Proving the ground-state spin of a sawtooth ring of 4 triangles as a hopping varies

The eight sites have one orbital each, and the 12 bonds are 1–2–3–4, 1–4, 1–5, 1–6, 2–5, 2–7, 3–7, 3–8, 4–6 and 4–8. The Hamiltonian is H = −t Σ hᵢⱼ + U Σ nᵢ↑nᵢ↓ + V Σ (nᵢ − 1)(nⱼ − 1), where hᵢⱼ = Σσ (c†ᵢσ cⱼσ + h.c.) hops along a bond. Here t = −1, U = 4 and V = 2 on the bonds, so energies are in units of |t|.

Let H(λ) be this Hamiltonian with the hopping on 1–5, 1–6, 2–5, 2–7, 3–7 and 3–8 multiplied by λ. E(S) is the finite model's lowest energy with six electrons and total spin S. Which spin is lowest at each point of 1.2 ≤ λ ≤ 2.4?

Lower bounds are rounded down, intervals where the spin is proved are rounded inwards, and those that contain a crossing outwards. Percentages come from the printed intervals.

Values on a grid prove nothing in between, but each E is a minimum of functions linear in λ, and so is concave. It therefore lies above the chord through any two lower bounds, between their points, and below the straight line ⟨H(λ)⟩ of any one trial state, whose slope is that state's hopping energy on the scaled bonds per unit λ. The lower bounds below come from verified Cholesky factorizations (the numbers of multiplets are 1176 for S = 0 and 1512 for S = 1; 13 s in all), and the lines from the lowest state at each point, rounded upwards.

λ | E(0) ≥ | line above E(0) | E(1) ≥ | line above E(1) | other spins ≥
1.2 | −9.3878 | −3.332 − 5.0463λ | −9.3190 | −2.9488 − 5.3084λ | −7.8163
1.5 | −11.0176 | −2.4304 − 5.7247λ | −10.9843 | −2.2862 − 5.7986λ | −8.9393
1.7 | −12.1913 | −1.9797 − 6.0067λ | −12.1771 | −1.7659 − 6.1241λ | −9.7300
1.8 | −12.7989 | −1.7367 − 6.1456λ | −12.7968 | −1.514 − 6.2682λ | −10.1550
1.85 | −13.1080 | −1.6014 − 6.2197λ | −13.1119 | −1.3957 − 6.333λ | −10.3937
2 | −14.0610 | −1.0302 − 6.5153λ | −14.0747 | −1.0812 − 6.4967λ | −11.1761
2.095 | −14.6950 | −0.3229 − 6.8601λ | −14.6959 | −0.9144 − 6.5782λ | −11.6849
2.1 | −14.7293 | −0.2758 − 6.8825λ | −14.7288 | −0.9063 − 6.582λ | −11.7118
2.4 | −16.9374 | 1.3211 − 7.6076λ | −16.7321 | −0.5157 − 6.7567λ | −13.3402

The lines above E(0) from λ = 2.1 and 2.4 meet at λ ≈ 2.202317, at a height of −15.4332. The nearest rival chord, under E(1), is at −15.4120 there and clears both ends too, so S = 0 on that whole interval. Between λ = 1.8 and 1.85, the chord under E(1) minus the line −1.7367 − 6.1456λ above E(0) goes from 0.00198 to −0.00584, which gives S = 0 from 1.8 up to 1.812. Between λ = 2 and 2.095, the chord under E(0) minus the line −1.0812 − 6.4967λ above E(1) goes from 0.0136 to −0.0032135, which gives S = 1 from 2 up to 2.076. The points were chosen one at a time, each near the middle of a stretch that was still open, skipping any where the two lowest E(S) nearly tie numerically at both ends. Using every interval's chords and the lines from its two ends, they decide this much:

point added | proved | share of the range left open
1.2 and 2.4 | S = 0 on (1.2, 1.26) and (2.26, 2.4) | 83%
2 | S = 0 on (1.2, 1.27) and (2.19, 2.4); S = 1 on (1.98, 2.01) | 74%
1.5 | S = 0 on (1.2, 1.57) and (2.19, 2.4); S = 1 on (1.97, 2.01) | 48%
1.8 | S = 0 on (1.2, 1.6), (1.79, 1.8) and (2.19, 2.4); S = 1 on (1.93, 2.01) | 42%
1.7 | S = 0 on (1.2, 1.8) and (2.19, 2.4); S = 1 on (1.93, 2.01) | 26%
2.1 | S = 0 on (1.2, 1.8) and (2.1, 2.4); S = 1 on (1.93, 2.09) | 12%
1.85 | S = 0 on (1.2, 1.812) and (2.1, 2.4); S = 1 on (1.825, 2.092) | 1.8%
2.095 | S = 0 on (1.2, 1.812) and (2.099, 2.4); S = 1 on (1.825, 2.097) | 1.3%

The singlet and the triplet cross somewhere in 1.812 ≤ λ ≤ 1.825. At λ = 1.8 their lines' slopes are −6.1456 and −6.2682, so raising λ favours the triplet. The triplet and the singlet cross somewhere in 2.097 ≤ λ ≤ 2.099. At λ = 2.1 their lines' slopes are −6.582 and −6.8825, so raising λ favours the singlet.